The vertical singlet–triplet gap of benzoxazole, by partitioning

Benzoxazole, C₇H₅NO, has the SMILES c1ccc2ocnc2c1, whose order numbers its heavy atoms. It is held planar, with these (y, z) in Å: C1 (0.73, −1.76), C2 (−0.67, −1.79), C3 (−1.43, −0.61), C4 (−0.69, 0.57), O5 (−1.15, 1.87), C6 (−0.01, 2.61), N7 (1.11, 1.96), C8 (0.71, 0.62), C9 (1.45, −0.56). Hydrogens lie on the outer bisectors, with C–H = 1.09 Å. Ĥ is the Coulomb Hamiltonian of 8 of its 10 valence π electrons (54 electrons in all are frozen) in 8 orbitals: π₂² π₃² π₄² π₅² of Hartree–Fock (RHF) in 6-31G, and the 4 virtual π combinations closest to the STO-3G space. Its rounded integrals define a finite-basis problem, not the continuum one. Energies are in mEh, with totals counted from E(RHF) = −397.109 Eh. The Fock levels are π₂ −511, π₃ −465 (39% on N7), π₄ −343 (31% on C1), π₅ −330 (26% on C2), π₆ 173 (29% on C6), π₇ 218 (32% on C4), π₈ 274 (28% on N7) and π₉ 444 (19% on C8). Percentages are uncertified weights of orbitals on atoms and, below, of vectors in excitations i → a of the RHF determinant (only the largest are listed). The active orbitals are then relaxed to minimize the mean energy of the two states below (CASSCF), and keep their names.

Bound G = E(triplet) − E(singlet) between the lowest states of each spin in these orbitals (labels in Cs), from growing sets of perturbatively selected configurations. Bounds are rounded outwards. Widths are taken from the printed bounds; other table entries, intermediate steps and diagnostics use unrounded values.

As an exception, the bounds on G come from the printed bounds on the two energies. The Ritz bound U is rounded up.

Each set starts from the heaviest configuration in its spin's lowest state, as found by an untimed diagonalization. The kept configurations give a Ritz bound U, with residual r. Replacing Ĥ's block among the others by anything smaller gives a lower bound, as a small Schur complement. Two choices are a flat floor q, and a scaled diagonal U + κ(D − U), with D each configuration's mean energy. The best q and κ are found from that whole block, and proved by Cholesky factorizations. For small r, the scaled bound is usually about U − e₂/κ, where e₂ = Σr²/(D − U) is the second-order correction.

The singlet (1764 ¹A′ states) starts from RHF's occupations. Its largest second-order terms are 10.9 (π₄ π₅ → π₆ π₇), 9.21 (π₄² → π₇²) and 7.22 (π₃ π₅ → π₆ π₈). With a residual norm of 260.46 and q = 90, the flat bound is 46.08 − √(43.92² + 260.46²) ≈ −218.1.
kept | ms | U | ‖r‖ | q | flat bound | e₂ | κ | scaled bound | state that limits κ
1 | 3900 | 2.2 | 260 | 90 | −218.1 | 87.5 | 0.17 | −198.8 | 30% π₄ → π₆
7 | 7000 | −31.7 | 231 | 91 | −218.5 | 56.0 | 0.23 | −182.4 | 28% π₄ → π₆
28 | 2600 | −67.2 | 165 | 98 | −187.7 | 24.4 | 0.28 | −145.6 | 26% π₄ → π₆
117 | 1800 | −86.9 | 98.0 | 145 | −139.5 | 6.50 | 0.40 | −105.8 | 26% π₄ → π₆
315 | 1900 | −92.7 | 55.6 | 234 | −105.9 | 1.87 | 0.51 | −96.9 | 1.4% π₂ π₃ π₄ → π₆ π₈ π₉
798 | 3100 | −94.57 | 25.9 | 419 | −96.15 | 0.355 | 0.63 | −95.19 | 2.4% π₂² π₃ → π₆² π₉
With 315 kept, the scaled bound is 1.9 under the uncertified −94.971, and the flat one 11. Plain U − e₂ is no bound: with 1 kept it gives −85.3, above that −94.971.

The triplet (2352 ³A′ states) starts from π₅ → π₆. Left outside is a state that is 59% π₄ → π₇, too low for a useful κ. With a residual norm of 261.04 and q = 73, the flat bound is 130.23 − √(57.23² + 261.04²) ≈ −137.1.
kept | ms | U | ‖r‖ | q | flat bound | e₂ | κ | scaled bound | state that limits κ
1 | 3200 | 187.5 | 261 | 73 | −137.1 | – | – | – | 59% π₄ → π₇
7 | 2800 | 140.0 | 247 | 91 | −146.7 | – | – | – | 45% π₄ → π₆
36 | 4000 | 93.6 | 193 | 145 | −96.3 | 40.2 | 0.16 | −52.4 | 29% π₅ → π₇
139 | 5500 | 65.8 | 139 | 172 | −70.3 | 17.5 | 0.31 | 0.5 | 23% π₂ → π₆
399 | 5300 | 50.7 | 89.7 | 392 | 20.2 | 6.03 | 0.48 | 36.0 | 12% π₄ π₅ → π₇²
1060 | 7200 | 44.7 | 43.5 | 481 | 39.3 | 1.16 | 0.62 | 42.6 | 1.5% π₂² π₃ → π₇ π₈²
With 399 kept, the scaled bound is 7.3 under the uncertified 43.349, and the flat one 23. Plain U − e₂ is no bound: with 36 kept it gives 53.4, above that 43.349. Ignoring the signs outside the kept 399, as Gershgorin's discs do, would cut κ from 0.48 to −1.50.

Row by row, with the better lower bound, G lies in [−139.3, 386.3], [−115.0, 322.4], [14.8, 239.2], [87.4, 171.6], [128.7, 147.6] and [137.17, 139.89]. The last is [3.732, 3.807] eV, with a width of 2.0% of the uncertified |G| = 138.3 mEh. In this space the singlet is lower, as row 3 is the first to show.